LiBe⁶⁺ at a bond length of 0.3: from a local energy fitted at a few configurations to a proof

An electron moves around two fixed nuclei on the z axis: A, of charge 4, at z = −0.15, and B, of charge 3, at z = 0.15. Its distances are a from A and b from B. E is the ground-state energy. In atomic units, without the constant Coulomb energy between A and B,
  H = −∇²/2 + V, with V = −4/a − 3/b.
A large variational calculation gives E ≈ −17.6499 (computed), and the continuum starts at 0. The task is to prove a lower bound without a basis set.

The configurations are |a − b| ≤ 0.3 ≤ a + b. Let c = (a² + b² − 0.09)/(2ab), the cosine of the angle between the directions to A and B. The lowest state is unique and has no nodes, so it is a function of a and b. With Δ = ∇²,
  |∇a|² = 1, |∇b|² = 1, ∇a·∇b = c, Δa = 2/a, Δb = 2/b.

The local energy of φ = exp(−S) is
  W = Hφ/φ = V + ΔS/2 − |∇S|²/2.
For any state ψ of this form, integration by parts gives ⟨ψ|H − W|ψ⟩ = ∫|∇ψ − ψ∇φ/φ|²/2 ≥ 0, so E ≥ inf W (Barta's inequality). Here S must be finite inside the region. It may have cusps, but no kink across a surface, which would add a delta function to W. It is easy to choose the coefficients that maximize the lowest W on a sample of configurations, but that proves nothing, since the optimum tends to push W down wherever it is not sampled. So minimize W numerically to find a counterexample, a simple configuration where W is lower, add it to the sample, and optimize again. The coefficients are rounded one at a time, optimizing the rest again. Rounding can lower W a little. The final bound is a round number just below inf W, and its gap to E comes from the printed numbers. Where W can diverge, the constraint is that its leading coefficient is not negative. Limits are for ε → 0⁺.

Take S = αa + βb + γ ln(1.3 − a + b) + δ ln(0.3 + ab), for which
  ∂S/∂a = α − γ/(1.3 − a + b) + δb/(0.3 + ab),
  ∂S/∂b = β + γ/(1.3 − a + b) + δa/(0.3 + ab),
  ΔS = 2α/a + 2β/b − 2γ/(a(1.3 − a + b)) + 2γ/(b(1.3 − a + b)) − 2γ/(1.3 − a + b)² + 2γc/(1.3 − a + b)² + 2δa/(b(0.3 + ab)) + 2δb/(a(0.3 + ab)) + 2δc/(0.3 + ab) − δa²/(0.3 + ab)² − δb²/(0.3 + ab)² − 2δabc/(0.3 + ab)².
The last two terms of S were picked by scanning about 35 simple ones, with constants sized from the variational wave function. That scan already optimized S over all configurations, and proved E ≥ −17.97 with
  S = 6.64a − 1.5b + 4.6 ln(1.3 − a + b) + 0.27 ln(0.3 + ab).
Here the coefficients are found again from a sample, and the known optimum's gap to E sets how finely to round, and when to stop.

Begin with a sample of typical configurations, drawn at random from the variational wave function and moved to the nearest points of a coarse grid:
  a = 0.42, b = 0.68 (on the side of A): W ≈ −13.94 + 2.381α + 1.471β − 0.5997γ + 3.729δ − (0.7071α + 0.6794β − 0.01778γ + 1.308δ)² − (0.1961β + 0.1257γ + 0.1406δ)²
  a = 0.3, b = 0.4 (on the side of A): W ≈ −20.83 + 3.333α + 2.5β − 0.7653γ + 5.385δ − (0.7071α + 0.4714β − 0.1684γ + 1.01δ)² − (0.527β + 0.3765γ + 0.3765δ)²
  a = 0.09, b = 0.29 (on the side of A): W ≈ −54.79 + 11.11α + 3.448β − 5.534γ + 10.52δ − (0.7071α + 0.0298β − 0.4515γ + 0.6371δ)² − (0.7065β + 0.471γ + 0.195δ)²
  a = 0.45, b = 0.65 (on the side of A): W ≈ −13.5 + 2.22α + 1.54β − 0.494γ + 3.5δ − (0.707α + 0.647β − 0.0403γ + 1.27δ)² − (0.286β + 0.191γ + 0.217δ)²
  a = 0.14, b = 0.24 (on the side of A): W ≈ −41.07 + 7.143α + 4.167β − 2.733γ + 6.027δ − (0.7071α − 0.1347β − 0.6013γ + 0.4522δ)² − (0.6942β + 0.4958γ + 0.2913δ)²
  a = 0.29, b = 0.09 (on the side of B): W ≈ −47.13 + 3.448α + 11.11β + 6.175γ + 10.52δ − (0.7071α + 0.0298β − 0.6157γ + 0.2217δ)² − (0.7065β + 0.6423γ + 0.6283δ)²
The last was added because the fit to the others overshot the computed E by too much.

Round 1. The best coefficients for the sample are about δ = 0.14, γ = 4, β = −0.947 and α = 6.29, and the lowest W in it is then −17.70.
A counterexample is a = ε, b = 0.3 + ε (at A), where
  εW → α − 5γ/8 + δ − 4.
With these coefficients that is −0.070, so W → −∞. Add it to the sample.

Round 2. The best coefficients for the sample are about δ = 0.24, γ = 4.4, β = −1.349 and α = 6.52, and the lowest W in it is then −17.70.
A counterexample is a = 0.05, b = 0.35 (on the axis, on the side of A), where
  W ≈ −88.571 + 20α + 2.8571β − 10.714γ + 24.853δ − (0.70711α + 0.70711β + 0.89084δ)².
With these coefficients that is −18.18. Add it to the sample.

Round 3. The best coefficients for the sample are about δ = 0.28, γ = 4.5, β = −1.46 and α = 6.563, and the lowest W in it is then −17.70.
A counterexample is a = 0.2, b = 0.1 (between A and B, on the side of B), where
  W ≈ −50 + 5α + 10β + 2.778γ + 4.639δ − (0.7071α − 0.7071β − 1.179γ − 0.221δ)².
With these coefficients that is −18.08. Add it to the sample.

Round 4. The best coefficients for the sample are about δ = 0.247, γ = 4.44, β = −1.39 and α = 6.565, and the lowest W in it is then −17.73.
A counterexample is a = 0.2, b = 0.5 (on the axis, on the side of A), where
  W ≈ −26 + 5α + 2β − 1.875γ + 8.219δ − (0.7071α + 0.7071β + 1.237δ)².
With these coefficients that is −17.97. Add it to the sample.

Round 5. The best coefficients for the sample are about δ = 0.076, γ = 5.25, β = −1.906 and α = 7.283, and the lowest W in it is then −17.80.
A counterexample is a = 0.3, b = 0.2 (on the side of B), where
  W ≈ −28.33 + 3.333α + 5β + 0.9259γ + 6.289δ − (0.7071α + 0.2357β − 0.3928γ + 0.5893δ)² − (0.6667β + 0.5556γ + 0.5556δ)².
With these coefficients that is −18.30. Add it to the sample.

Round 6. The best coefficients for the sample are about δ = 0.3, γ = 4.3, β = −1.34 and α = 6.46, and the lowest W in it is then −17.91.
A counterexample is a = 0.24, b = 0.09 (on the side of B), where
  W ≈ −50 + 4.167α + 11.11β + 4.857γ + 7.509δ − (0.7071α − 0.3977β − 0.9607γ − 0.09894δ)² − (0.5846β + 0.5084γ + 0.4363δ)².
With these coefficients that is −18.07. Add it to the sample.

Round 7. The best coefficients for the sample are about δ = 0.3, γ = 4.6, β = −1.527 and α = 6.654, and the lowest W in it is then −17.92.
A counterexample is a = 0.3, b = 0.6 (on the axis, on the side of A), where
  W ≈ −18.33 + 3.333α + 1.667β − 1.042γ + 5.534δ − (0.7071α + 0.7071β + 1.326δ)².
With these coefficients that is −18.02. Add it to the sample.

Round 8. The best coefficients for the sample are about δ = 0.27, γ = 4.6, β = −1.51 and α = 6.65, and the lowest W in it is then −17.93.
A counterexample is a = 0.23, b = 0.13 (on the side of B), where
  W ≈ −40.47 + 4.348α + 7.692β + 1.858γ + 5.824δ − (0.7071α − 0.2389β − 0.7883γ + 0.1121δ)² − (0.6655β + 0.5546γ + 0.464δ)².
With these coefficients that is −18.00. Add it to the sample.

Round 9. The best coefficients for the sample are about δ = 0.26, γ = 4.5, β = −1.44 and α = 6.602, and the lowest W in it is then −17.95.
A counterexample is a = 0.26, b = 0.13 (on the side of B), where
  W ≈ −38.46 + 3.846α + 7.692β + 2.497γ + 6.891δ − (0.7071α − 0.05753β − 0.6535γ + 0.2306δ)² − (0.7048β + 0.6024γ + 0.5489δ)².
With these coefficients that is −17.99. Add it to the sample.

Round 10. The best coefficients for the sample are about δ = 0.26, γ = 4.7, β = −1.56 and α = 6.72, and the lowest W in it is then −17.96.
No configuration is much lower now. With S = 6.72a − 1.56b + 4.7 ln(1.3 − a + b) + 0.26 ln(0.3 + ab), the inequality W ≥ −17.98, with its denominators cleared, was verified rigorously for all configurations by Bernstein subdivision. That proves E ≥ −17.98, which leaves a gap of 0.33 to the computed E. This bound is worse than the −17.97 that the scan had already proved. Without rounding, the lowest W in the sample could reach −17.95 (computed). So no coefficients can give more than about that, and the rest of the gap needs more terms.